Order of two Bloch levels at Γ in a rectangular lattice with plane group p2mm

A particle in the infinite continuum has H = −∇² + V, with

V = −0.5 C₁ − 0.4 C₂
C₁ = cos x cos y
C₂ = cos x cos 2y

The coordinates are the phases bᵢ·r of the cell's reciprocal basis, so ∇² = ∂x² + 0.75∂y², with energies in units of ħ²b₁²/2m. Reciprocal vectors G = (h, j) have integer entries, and |G|² = h² + 0.75j².

At Bloch vector k = (0, 0), sector A is even under (x, y) → (−x, y), and odd under (x, −y). Sector B is even under (−x, y) and (x, −y). Bound their lowest levels, E_A and E_B, and Δ = E_B − E_A.

Bounds are rounded outwards (lower ones down, upper ones up). Percentages, and bounds on Δ for this V, come from the printed numbers.

Term by term, V ≥ v = −(0.5×1 + 0.4×1) = −0.9.

Sector A has symmetrized waves of kinetic energy 0.75, 1.75, 3, …, of which nine are needed.

function | kinetic energy t | mean square
f₁ = sin y | 0.75 | 1/2
f₂ = cos x sin y | 1.75 | 1/4
f₃ = sin 2y | 3 | 1/2
f₄ = cos x sin 2y | 4 | 1/4
f₅ = cos 2x sin y | 4.75 | 1/4
f₆ = sin 3y | 6.75 | 1/2
f₇ = cos 2x sin 2y | 7 | 1/4
f₈ = cos x sin 3y | 7.75 | 1/4
f₉ = cos 2x sin 3y | 10.75 | 1/4

C₁f₁ = (1/2) f₄
C₂f₁ = −(1/2) f₂ + (1/2) f₈
Vf₁ = 0.2 f₂ − 0.25 f₄ − 0.2 f₈
C₁f₂ = (1/4) f₃ + (1/4) f₇
C₂f₂ = −(1/4) f₁ − (1/4) f₅ + (1/4) f₆ + (1/4) f₉
Vf₂ = 0.1 f₁ − 0.125 f₃ + 0.1 f₅ − 0.1 f₆ − 0.125 f₇ − 0.1 f₉

So f₁ has energy θ = 0.75, and squared couplings (after normalization) w₂ = 0.2²/2 = 0.02, w₄ = 0.25²/2 = 0.03125 and w₈ = 0.2²/2 = 0.02. Orthogonal to f₁ and f₂, H ≥ t + v ≥ 3 − 0.9 = 2.1. So E = 0.713 is a lower bound if the Schur complement of H − E on f₁ and f₂ is nonnegative. Each other function lowers that by at most the product of its couplings over t + v − E, which leaves 1/2 × [[a, b], [b, c]], with
a = 0.037 − 0.03125/2.387 − 0.02/6.137 ≥ 0.0206
c = 0.5185 − 0.015625/1.387 − 0.005/3.137 − 0.01/5.137 − 0.0078125/5.387 − 0.005/9.137 ≥ 0.5016
b = 0.1
As a > 0 and ac ≥ b², E_A ≥ 0.713. From above, f₁ + u f₂ has energy (0.75 + 0.2 u + 0.875 u²)/(1 + 0.5 u²), and u = −0.2 gives E_A ≤ 0.731.

Sector B starts at t = 0, 0.75, 1, …, of which ten are needed.

function | t | mean square
g₁ = 1 | 0 | 1
g₂ = cos y | 0.75 | 1/2
g₃ = cos x cos y | 1.75 | 1/4
g₄ = cos 2y | 3 | 1/2
g₅ = cos 2x | 4 | 1/2
g₆ = cos x cos 2y | 4 | 1/4
g₇ = cos 2x cos y | 4.75 | 1/4
g₈ = cos 3y | 6.75 | 1/2
g₉ = cos 2x cos 2y | 7 | 1/4
g₁₀ = cos 2x cos 3y | 10.75 | 1/4

C₁g₁ = g₃
C₂g₁ = g₆
Vg₁ = −0.5 g₃ − 0.4 g₆
C₁g₃ = (1/4) g₁ + (1/4) g₄ + (1/4) g₅ + (1/4) g₉
C₂g₃ = (1/4) g₂ + (1/4) g₇ + (1/4) g₈ + (1/4) g₁₀
Vg₃ = −0.125 g₁ − 0.1 g₂ − 0.125 g₄ − 0.125 g₅ − 0.1 g₇ − 0.1 g₈ − 0.125 g₉ − 0.1 g₁₀

Here θ = 0, and w₃ = 0.5²/4 = 0.0625 and w₆ = 0.4²/4 = 0.04. Keeping g₁ and g₃, with E = −0.164 below 0.75 − 0.9:
a = 0.164 − 0.04/3.264 ≥ 0.1517
c = 0.4785 − 0.005/0.014 − 0.0078125/2.264 − 0.0078125/3.264 − 0.0025/4.014 − 0.005/6.014 − (1/256)/6.264 − 0.0025/10.014 ≥ 0.1131
b = −0.125
As a > 0 and ac ≥ b², E_B ≥ −0.164. From above, g₁ + u g₃ has energy (−0.25 u + 0.4375 u²)/(1 + 0.25 u²), and u = 0.28 gives E_B ≤ −0.035.

So far −0.895 ≤ Δ ≤ −0.748, which already puts B lower. Now let P project on a sector's n functions of least kinetic energy, listed above or not. Ritz's upper bound ignores the rest. Schur's lower bound keeps the couplings to them, but lowers V to −0.9 among them. Aronszajn's lowers W = V + 0.9 ≥ 0 to WP(PWP)⁻¹PW, and also bounds the second level, which Temple's inequality needs.

sector | n | Ritz (upper) | Schur | Aronszajn | Temple | (upper − best lower)/splitting | time
A | 1 | 0.75 | 0.63 | 0.64 | 0.40 | 14% | 4 ms
A | 3 | 0.731 | 0.713 | 0.714 | 0.679 | 2.2% | 3 ms
A | 7 | 0.7207 | 0.7174 | 0.7175 | 0.7016 | 0.42% | 3 ms
A | 16 | 0.71786694 | 0.71786630 | 0.71786630 | 0.71785551 | 8.4×10⁻⁵% | 4 ms
B | 1 | 0.00 | −0.16 | −0.16 | no bound | 21% | 3 ms
B | 3 | 0.000 | −0.083 | −0.074 | −0.187 | 9.7% | 4 ms
B | 7 | −0.04631 | −0.04672 | −0.04670 | −0.05007 | 0.051% | 3 ms
B | 16 | −0.0466546 | −0.0466572 | −0.0466572 | −0.0467143 | 0.00034% | 3 ms

Hence −0.76452414 ≤ Δ ≤ −0.76452090, and B is lower. Among all the levels at this k (uncertified), E_A is band 3 and E_B is band 1.

First-order perturbation theory gives Δ = −0.75. Second order gives 0.75 − 0.02/1 − 0.03125/3.25 − 0.02/7 ≈ 0.71753 for A, which is provably too low, by about 0.044% of |Δ|. For B it gives 0 − 0.0625/1.75 − 0.04/4 ≈ −0.04571, which is provably too high, by about 0.12% of |Δ|.

By Hellmann–Feynman, ⟨C⟩ is a level's slope in that term's amplitude. Every term has mean 0 in f₁ and g₁. The means in the converged states are uncertified, and the last column is proved.

term | mean in state A | in state B | Δ without the term
C₁ | 0.04 | 0.15 | [−0.738, −0.737]
C₂ | 0.11 | 0.06 | [−0.776, −0.775]